The lowest energy per electron in the pair-hopping model on a two-dimensional net with four-rings, 10-rings and five sites per cell

Spin-½ electrons move on an infinite two-dimensional lattice with sites A, B, C, D and E in each cell. Each cell's bonds, with the far end's cell offset in brackets, are of three types:
  α: A–B, A–D, B–E, D–E
  β: B–C, C–D(0,1)
  γ: C–C(1,0)
Coordination numbers are 2 for A and E, 3 for B and D, and 4 for C.

  H = Σ_bonds [−t T_ij − W P_ij],

with T_ij = Σ_σ (c†_iσ c_jσ + h.c.), n_i = n_i↑ + n_i↓ and P_ij = c†_i↑ c†_i↓ c_j↓ c_j↑ + h.c. Here t = 1 and W = −2. What is the least x = x_c for which H + xN ≥ 0 at every electron number N? Then −x_c is the infimum of the energy per electron.

Bounds are rounded outwards (lower ones down, upper ones up), and Lanczos's values of Δ up; a tiny safety margin can shift even round values. Percentages come from the printed bounds.

A lower bound on x_c. A pair of energy Δ shows that x_c ≥ −Δ/2. At wave vector k the one-electron levels solve ε⁵ + (2 cos k₁)ε⁴ − 6ε³ − (8 cos k₁)ε² + (4 − 4 cos k₂)ε = 0. Apply c†_A↑ c†_A↓ − 2 c†_B↑ c†_B↓ + 4 c†_C↑ c†_C↓ − 2 c†_D↑ c†_D↓ + c†_E↑ c†_E↓, summed over the cells R with phase exp(ik·R) at k = (π, 0), to the empty lattice. Lanczos's recursion from this state has the diagonal elements −80/13, 320/221, 2000/1581, ≈1.3918, ≈0.53225 and squared couplings 204/169, 2015/289, 103037/8649, ≈10.031. Numbers marked ≈ are rounded from exact fractions, which the later steps use. Two vectors give Δ = −40/17 − √(705600/48841 + 204/169) ≤ −6.3094, and further ones −6.3298, −6.3358 and −6.3377.
A larger basis has every configuration, up to translation, that H reaches in a few steps from a pair within one site. With 89 of them, the lowest Δ is about −4.930 at k = (0, 0), −4.891 at (0, π/2), −4.868 at (0, π), −5.186 at (2π/3, 2π/3), −6.338 at (π, 0), −6.139 at (π, π/2) and −5.875 at (π, π). At k = (π, 0) the proved bounds are:
steps | configurations | x_c is at least
1 | 19 | 3.1574
2 | 43 | 3.1675
3 | 89 | 3.1688
4 | 177 | 3.1691
6 | 453 | 3.1692
Going on to 827 configurations adds nothing at this precision.
One electron at k = (0, 0) has energy at most −3.1027, so x_c ≥ 3.1027, which is no better.

An upper bound. Spread the terms of one cell of H + xN over equivalent places in a cluster operator h, or in several (I, II, …). The whole is then a positive sum of symmetric copies of these, so if the empty state is lowest in each, it is an exact ground state. The table has the least x for which this was proved, with each type of term's total shared equally and with the shares optimized. In equal sharing, each of several clusters counts once for every symmetric copy that it has per cell. The equivalent sites are A ~ E and B ~ D. Sites are named by position, so B10 is site B of cell (1,0).
row | sites | bonds | equal weights | optimized | excess over 3.1692 | seconds
(a) | A00 B00; B00 C00; C00 C10 | 1α; 1β; 1γ | 4.001 | 3.282 | 3.6% | <0.1
(b) | A00 B00 C00; B00 C00 C10 | 1α 1β; 1β 1γ | 3.703 | 3.229 | 1.9% | <0.1
(c) | A00 B00 C00 C10 | 1α 1β 1γ | 3.516 | 3.217 | 1.5% | <0.1
(d) | A00 B00 C00 E00 C10 | 2α 1β 1γ | 3.498 | 3.204 | 1.1% | <0.1
(e) | A00 B00 C00 D00 E00 C10 | 4α 1β 1γ | 3.969 | 3.198 | 0.91% | 0.2
(f) | A00 B00 C00 D00 E00 B10 C10 | 4α 2β 1γ | 3.367 | 3.193 | 0.75% | 0.5
(g) | C00 A01 B01 C01 D01 E01 C10 | 4α 2β 1γ | 3.805 | 3.197 | 0.88% | 0.6
(h) | C00 A10 B10 C10 D10 E10 D11 C20 | 4α 2β 2γ | 4.420 | 3.190 | 0.66% | 3

Row (a), with sites numbered from 1 as listed, has bonds α 12 in I, β 12 in II and γ 12 in III. At x = 3.29, take
  h on I = −4 T_12 + 8 P_12 + 6.58 n_1 + 2.802 n_2.
  h on II = −2 T_12 + 4 P_12 + 3.778 n_1 + 1.286 n_2.
  h on III = −T_12 + 2 P_12 + 2.004(n_1 + n_2)/2.
With 1, 2, … electrons the lowest levels are all positive: about 0.27, 0.02, 9.65, 18.76 on I; 0.18, 0.009, 5.24, 10.13 on II; 0.002, 0.004, 2.01, 4.01 on III. So x_c ≤ 3.29. The table's 3.282 has a separate certificate, not shown, with less rounded coefficients.

Row (b) has bonds α 12, β 23 in I and β 12, γ 23 in II. At x = 3.23, take
  h on I = −4 T_12 − 1.554 T_23 + 8 P_12 + 3.167 P_23 + 6.46 n_1 + 5.662 n_2 + 0.975 n_3.
  h on II = −0.446 T_12 − T_23 + 0.833 P_12 + 2 P_23 + 0.798 n_1 + 1.28 n_2 + 0.975 n_3.
The levels are all positive: about 0.16, 0.002, 2.97, 5.65, 15.99, 26.19 on I; 0.002, 0.0007, 0.87, 1.57, 3.88, 6.11 on II. So x_c ≤ 3.23. The table's 3.229 has a separate certificate.

Row (e) has bonds α 12 14 25 45, β 23, γ 36. At x = 3.2, take
  h = −3.178(T_12 + T_25)/2 − 0.822(T_14 + T_45)/2 − 2 T_23 − T_36 + 7.364(P_12 + P_25)/2 + 0.636(P_14 + P_45)/2 + 4 P_23 + 2 P_36 + 6.4(n_1 + n_5)/2 + 6.156 n_2 + 0.244 n_4 + 2.231 n_3 + 0.969 n_6.
The levels are all positive: about 0.002, 0.003, 0.13, 0.24, 1.90, 3.02, 6.00, 8.17, 12.16, 14.71, 24.05, 32.00. So x_c ≤ 3.2. The table's 3.198 has a separate certificate.

Row (h) is best, and equal weights reach only 3.367. Result: 3.1692 ≤ x_c ≤ 3.19. So no larger complex can lie more than 0.0208 per electron below the best of the trial states. The upper bound comes from row (h), by a separate certificate that is not shown.